The equation of state of the attractive Hubbard model on a chain with four-rings, pentagons and five sites per cell

Spin-½ electrons move on an infinite one-dimensional lattice with sites A, B, C, D and E in each cell. Each cell's bonds, with the far end's cell offset in brackets, are of four types:
  α: A–C, B–C
  β: A–E, B–E
  γ: C–D, C–D(1)
  δ: A–B(1)
Coordination numbers are 3 for A and B, 4 for C, and 2 for D and E.

  H = −Σ_bonds t T_ij + Σ_sites U d_i,

with T_ij = Σ_σ (c†_iσ c_jσ + h.c.), n_i = n_i↑ + n_i↓ and d_i = n_i↑ n_i↓. Here t = 1 and U = −2. Let e(n) be the ground-state energy per site at n electrons per site. What do bounds on it prove about the chemical potential, the charge gap at n = 4/5 and phase separation?

Bounds are rounded outwards (lower ones down, upper ones up), and the lines' intercepts down. Percentages come from the printed numbers.

Lower bounds come from Anderson's argument. In a symmetry-averaged state equivalent terms have equal means, so one cell of H − μ Σ n_i has the same mean as any cluster operator h with the same total coefficient for each type of term. That mean is at least the lowest level of h over all particle numbers, or the sum of these if several clusters share h. The equivalent sites are A ~ B. The coefficients are optimized on the sites A0 C0 E0 B1 (I) and C0 D0 C1 D1 (II), and then on A0 A1 B1 C1 D1 E1 B2 D2, there with T_ij and S_i·S_j allowed on further pairs (S_i the spin at i), in 5 s a point. Sites are named by position, so B1 is site B of cell 1. Upper bounds are from matrix-product states of bond dimension up to 56. The gap between the two is given relative to the energy that the upper bound gains over uncorrelated sites, filled at random so as to minimize just the on-site terms.

At n = 4/5, with sites numbered from 1 as listed, the coefficients on four sites, at μ = −1.36, round to
  h on I = −2 T_12 − 2 T_13 − T_14 − 4.07 d_1 + 0.07 d_4 − 0.77 d_2 − 2 d_3 + 2.73 n_1 − 0.01 n_4 + 0.26 n_2 + 1.36 n_3.
  h on II = −0.58 T_12 − 0.98 T_14 − 0.44 T_34 − 1.32 d_1 + 0.09 d_3 − 0.36 d_2 − 1.64 d_4 + 0.98 n_1 + 0.12 n_3 + 0.35 n_2 + 1.01 n_4.
With 0, 1, 2, … electrons the lowest levels are about 0.00, −1.54, −3.916, −3.919, −3.919, −3.66, −3.63, −0.21, 1.91 on I; 0.00, −0.40, −1.272, −1.252, −1.273, −0.91, −0.57, 0.83, 1.69 on II. The proved minima give e ≥ [−3.9195 − 1.2733 − 1.36 × 4]/5 ≥ −2.127.

The table's other lower bounds, including all those on 8 sites, come from separate certificates that are not shown. Unless stated otherwise, what follows uses the better lower bound in each row. Each certificate holds at every density, as a line of slope μ below e(n).
n | lower bound, 4 sites | lower bound, 8 sites | upper bound | uncorrelated sites | gap | the better bound's line
1/5 | −0.653 | −0.630 | −0.588 | −0.200 | 11% | −0.001 − 3.146n
2/5 | −1.305 | −1.125 | −1.067 | −0.400 | 8.7% | −0.319 − 2.015n
3/5 | −1.797 | −1.512 | −1.419 | −0.600 | 11% | −0.377 − 1.893n
4/5 | −2.127 | −1.865 | −1.738 | −0.800 | 14% | −0.865 − 1.251n
1 | −2.352 | −2.082 | −1.960 | −1.000 | 13% | −1.07 − 1.012n
6/5 | −2.527 | −2.270 | −2.123 | −1.200 | 16% | −1.333 − 0.781n
7/5 | −2.597 | −2.327 | −2.238 | −1.400 | 11% | −2.141 − 0.133n
8/5 | −2.505 | −2.324 | −2.305 | −1.600 | 2.7% | −3.454 + 0.706n
9/5 | −2.253 | −2.165 | −2.154 | −1.800 | 3.1% | −3.647 + 0.823n
Exactly, e(0) = 0 and e(2) = −2.

Since e is convex, its slopes on either side of n lie between those of any chords to a lower and a higher density. The best chords give:
  n = 1/5: μ ≥ (−0.630 − 0)/0.2 ≥ −3.15 and μ ≤ (−1.067 + 0.630)/0.2 ≤ −2.18
  n = 2/5: μ ≥ (−1.125 + 0.588)/0.2 ≥ −2.69 and μ ≤ (−1.738 + 1.125)/0.4 ≤ −1.53
  n = 3/5: μ ≥ (−1.512 + 1.067)/0.2 ≥ −2.23 and μ ≤ (−1.738 + 1.512)/0.2 ≤ −1.13
  n = 4/5: μ ≥ (−1.865 + 1.067)/0.4 ≥ −2.00 and μ ≤ (−2.123 + 1.865)/0.4 ≤ −0.64
  n = 1: μ ≥ (−2.082 + 1.419)/0.4 ≥ −1.66 and μ ≤ (−2.238 + 2.082)/0.4 ≤ −0.39
  n = 6/5: μ ≥ (−2.270 + 1.738)/0.4 ≥ −1.33 and μ ≤ (−2.305 + 2.270)/0.4 ≤ −0.08
  n = 7/5: μ ≥ (−2.327 + 1.960)/0.4 ≥ −0.92 and μ ≤ (−2.305 + 2.327)/0.2 ≤ 0.11
  n = 8/5: μ ≥ (−2.324 + 2.238)/0.2 ≥ −0.43 and μ ≤ (−2 + 2.324)/0.4 ≤ 0.81
  n = 9/5: μ ≥ (−2.165 + 2.305)/0.2 ≥ 0.70 and μ ≤ (−2 + 2.165)/0.2 ≤ 0.83
The charge gap at n = 4/5, the jump of the slope, is at most −0.64 + 2.00 = 1.36. Chords cannot show that it is positive.

If two densities coexist, e is linear between them. That rules out these pairs, and any that enclose them:
  0 and 2/5: mixed with weights 1/2 and 1/2, they have energy at least −0.563, but e(1/5) ≤ −0.588;
  1/5 and 4/5: mixed with weights 2/3 and 1/3, they have energy at least −1.042, but e(2/5) ≤ −1.067;
  2/5 and 6/5: mixed with weights 1/2 and 1/2, they have energy at least −1.698, but e(4/5) ≤ −1.738;
  3/5 and 7/5: mixed with weights 1/2 and 1/2, they have energy at least −1.920, but e(1) ≤ −1.960;
  4/5 and 8/5: mixed with weights 1/4 and 3/4, they have energy at least −2.210, but e(7/5) ≤ −2.238;
  7/5 and 9/5: mixed with weights 1/2 and 1/2, they have energy at least −2.246, but e(8/5) ≤ −2.305.

At a given μ the density minimizes e − μn. A line a + sn and a trial value Φ of e − μn then require a + (s − μ)n ≤ Φ.
  At μ = −2.4 the state with n = 1/5 reaches −0.108, so n ≥ (−0.108 + 0.001)/(−3.146 + 2.4) ≥ 0.14 and n ≤ (−0.108 + 0.377)/(−1.893 + 2.4) ≤ 0.54.
  At μ = −1.6 the state with n = 3/5 reaches −0.459, so n ≥ (−0.459 + 0.319)/(−2.015 + 1.6) ≥ 0.33 and n ≤ (−0.459 + 1.070)/(−1.012 + 1.6) ≤ 1.04.
  At μ = −0.8 the state with n = 6/5 reaches −1.163, so n ≥ (−1.163 + 0.377)/(−1.893 + 0.8) ≥ 0.71 and n ≤ (−1.163 + 2.141)/(−0.133 + 0.8) ≤ 1.47.
  At μ = 0 the state with n = 8/5 reaches −2.305, so n ≥ (−2.305 + 1.333)/(−0.781) ≥ 1.24 and n ≤ (−2.305 + 3.454)/0.706 ≤ 1.63.